A donor in a parabolic well and a parallel magnetic field

The confinement has ω_x = 0.5, and B = 0.2 lies along z. In effective atomic units and without spin, H = ½(p + A)² + 0.125x² − 1/r, with A = (0, 0.2x, 0). Enclose E, the lowest level with even parity under (x, y) → (−x, −y) and even parity under z → −z, in the 3D continuum.

Bounds, including intermediate ones, are rounded outwards (lower ones down, upper ones up). Gaps and percentages come from the printed numbers.

Expanded, H = H₀ − 1/r with H₀ = ½p² + 0.145x² + 0.2x p_y. Its normal modes have Ω⁴ − 0.29Ω² = 0, or Ω = 0 and 0.5385, and motion along z is free. So its spectrum in the sector starts at E₀ ≈ 0.2693.

By the diamagnetic inequality, 0.47(p + A)² − 1/r ≥ −0.5/0.94. The rest of H is at least 0.0615, so E ≥ −0.4705. Giving 0.425p² to the attraction puts its level n = 1 at −0.5/0.85. Then H₀ − 0.425p² has Ω⁴ − 0.0435Ω² = 0, or Ω = 0 and 0.20857, so it's at least 0.1042. Together, E ≥ −0.4841. From above, the trial function e^(−λr) with nℓ, m = 1s, 0 has ⟨H⟩ = 0.5λ² − λ + 0.145/λ², and λ = 1.2 gives E ≤ −0.3793.

To prove E ≥ ε, show that H − ε has no negative eigenvalue. For a share t of the kinetic energy, write H − ε = [t(p² + λ²)/2 − 1/r] + W. The bracket is diagonal in the Sturmians, which are Coulomb functions with the common exponent λ and ⟨1/r⟩ = 1. Its entries are tλn − 1, with n = radial nodes + ℓ + 1, so only the first few are negative. If W ≥ 0, then W ≥ WP(PWP)⁻¹PW for any projector P (Aronszajn), and with P on a few Sturmians that leaves a finite matrix. For one function φ, with w = ⟨s, Wφ⟩ on each Sturmian s, the determinant changes sign, so that one negative eigenvalue is lifted, if ⟨φ, Wφ⟩ + Σw²/(tλn − 1) < 0. Sturmians left out of a table have w = 0.

Take t = 0.67, λ = 1.3 and ε = −0.416. Then H₀ − 0.335p² has Ω⁴ − 0.0957Ω² = 0, or Ω = 0 and 0.30935, so it's at least 0.15467. That is at least ε + tλ²/2 = 0.15015, so W ≥ 0. For the single Sturmian φ with nℓ, m = 1s, 0,
  Wφ = [0.429/r − 0.429 + 0.145x² + 0.2x p_y]φ.
The table has each operator's element between s and φ at λ = 1. By scaling, w is their sum with the weights −0.429/1.3 = −0.33, 0.145/1.3³ ≈ 0.0659991 and 0.2/1.3 ≈ 0.153846, plus 0.429 for s = φ.
s (nℓ, m) | overlap | x² | x p_y | w | tλn − 1 | w²/(tλn − 1)
1s, 0 | 1 | 1 | 0 | 0.16500 | −0.129 | −0.21105
2s, 0 | −√2/2 | −3√2/2 | 0 | 0.093340 | 0.742 | 0.011742
3s, 0 | 0 | √3 | 0 | 0.11431 | 1.613 | 0.0081009
3d, 2 | 0 | 3/2 | 1/2 | 0.17592 | 1.613 | 0.019187
3d, 0 | 0 | −√6/2 | 0 | −0.080832 | 1.613 | 0.0040507
3d, −2 | 0 | 3/2 | −1/2 | 0.022076 | 1.613 | 3.02e-4
4s, 0 | 0 | −1/2 | 0 | −0.033000 | 2.484 | 4.38e-4
4d, 2 | 0 | −√6/4 | 0 | −0.040416 | 2.484 | 6.58e-4
4d, 0 | 0 | 1/2 | 0 | 0.033000 | 2.484 | 4.38e-4
4d, −2 | 0 | −√6/4 | 0 | −0.040416 | 2.484 | 6.58e-4
The last column and ⟨φ, Wφ⟩ = 0.16500 add up to −4.8e-4 < 0. That lifts the bracket's only negative entry, so E ≥ −0.416.

A mixture φ = Σ c·s does better, at t = 0.84, λ = 1.1 and ε = −0.41. Then H₀ − 0.42p² has Ω⁴ − 0.0464Ω² = 0, or Ω = 0 and 0.2154, so it's at least 0.10770. That covers ε + tλ²/2 = 0.0982. With ⟨X⟩ for ⟨s, Xφ⟩ at λ = 1.1,
  w = ⟨s, Wφ⟩ = 0.176·n·c − 0.195⟨1⟩ + 0.145⟨x²⟩ + 0.2⟨x p_y⟩.
s (nℓ, m) | c | ⟨1⟩ | ⟨x²⟩ | ⟨x p_y⟩ | w | tλn − 1 | w²/(tλn − 1)
1s, 0 | 8 | 6.630 | 4.417 | 0 | 0.7556 | −0.076 | −7.512
2s, 0 | 1 | −3.3244 | −7.4910 | 0 | −0.08594 | 0.848 | 0.0087
3s, 0 | 0 | −1.1134 | 3.0492 | 0 | 0.6592 | 1.772 | 0.2452
3d, 2 | 0 | 0 | 5.031 | 2.994 | 1.328 | 1.772 | 0.9953
3d, 0 | 0 | 0 | −4.108 | 0 | −0.5957 | 1.772 | 0.2003
3d, −2 | 0 | 0 | 5.0313 | −2.9935 | 0.1308 | 1.772 | 0.0097
4s, 0 | 0 | 0 | 1.776 | 0 | 0.2575 | 2.696 | 0.025
4d, 2 | 0 | 0 | 0.2233 | 0.7873 | 0.1898 | 2.696 | 0.013
4d, 0 | 0 | 0 | −0.1823 | 0 | −0.02643 | 2.696 | 2.6e-4
4d, −2 | 0 | 0 | 0.2233 | −0.7873 | −0.1251 | 2.696 | 0.0058
5s, 0 | 0 | 0 | −1.188 | 0 | −0.1723 | 3.62 | 0.0082
5d, 2 | 0 | 0 | −1.217 | 0 | −0.1765 | 3.62 | 0.0086
5d, 0 | 0 | 0 | 0.9939 | 0 | 0.1441 | 3.62 | 0.0057
5d, −2 | 0 | 0 | −1.217 | 0 | −0.1765 | 3.62 | 0.0086
Here Σ cw = 5.959 and the last column sums to −5.978. Their total is negative, so E ≥ −0.41.

Now P takes all Sturmians with n ≤ N. The upper bound is Rayleigh–Ritz's in the same shells, with its own λ, and both are checked in interval arithmetic.
N | functions | λ | t | lower | upper | gap/binding | seconds, given λ
1 | 1 | 1.3 | 0.67 | −0.416 | −0.379 | 0.055 | 0.01
2 | 2 | 1.1 | 0.848 | −0.4090 | −0.386 | 0.034 | 0.04
3 | 6 | 1.4 | 0.59 | −0.4064 | −0.4028 | 0.0053 | 0.02
5 | 19 | 1.4 | 0.58 | −0.40522 | −0.40465 | 8.5e-4 | 0.04
7 | 44 | 2 | 0.31 | −0.404894 | −0.404816 | 1.2e-4 | 0.05
10 | 110 | 2 | 0.31 | −0.4048477 | −0.4048434 | 6.4e-6 | 0.09
14 | 280 | 2 | 0.31 | −0.404844763 | −0.404844684 | 1.2e-7 | 0.2
With E₀ ≈ 0.2692582404, the binding energy obeys 0.674102924 ≤ E₀ − E ≤ 0.674103004, and relative gaps use its lower end. The earlier lower bounds fall short of the best upper one by 9.7% (diamagnetic inequality), 12% (shared kinetic energy), 1.7% (one-function projection) and 0.76% (mixture).

Perturbation theory from −1/2 adds 0.145 at first order, and −0.07534 (ℓ = 0) and −0.08008 (ℓ = 2) at second order. Its total, −0.510, is below the best lower bound by 16% of the binding energy.

Keeping only the lowest angular momenta, at N = 7 and the same λ, with t searched afresh:
max ℓ | its weight in ψ at N = 14 (uncertified) | lower | upper
0 | 0.9864 | −0.419 | −0.387
2 | 0.0130 | −0.4059 | −0.4038
4 | 5.1e-4 | −0.40498 | −0.404752

The best Ritz function's moments (uncertified), with the first trial's in brackets, are ⟨1/r⟩ ≈ 1.12 (1.20), ⟨x²⟩ ≈ 0.560 (0.694), ⟨y²⟩ ≈ 0.819 (0.694), ⟨z²⟩ ≈ 0.835 (0.694) and ⟨L_z⟩ ≈ 0.0205 (0).

Varying a factor on the confining frequencies:
factor | E₀ | binding at least | at most
0.3 | 0.125 | 0.60545 | 0.60547
0.7 | 0.2016 | 0.64507 | 0.64509
1 | 0.2693 | 0.67410 | 0.67411
1.4 | 0.3640 | 0.70827 | 0.70828

The sector's lowest level of H + gx² is concave in g, and its slope is the mean ⟨x²⟩. So the chords between lower bounds at ±g and E ≤ −0.404844684 enclose that mean.
g | lower at g | lower at −g | mean ≥ | ≤
0.04 | −0.383293187 | −0.428333551 | 0.538 | 0.588
0.004 | −0.402612318 | −0.407096297 | 0.5580 | 0.5630
0.0004 | −0.404620670 | −0.405069048 | 0.56003 | 0.56091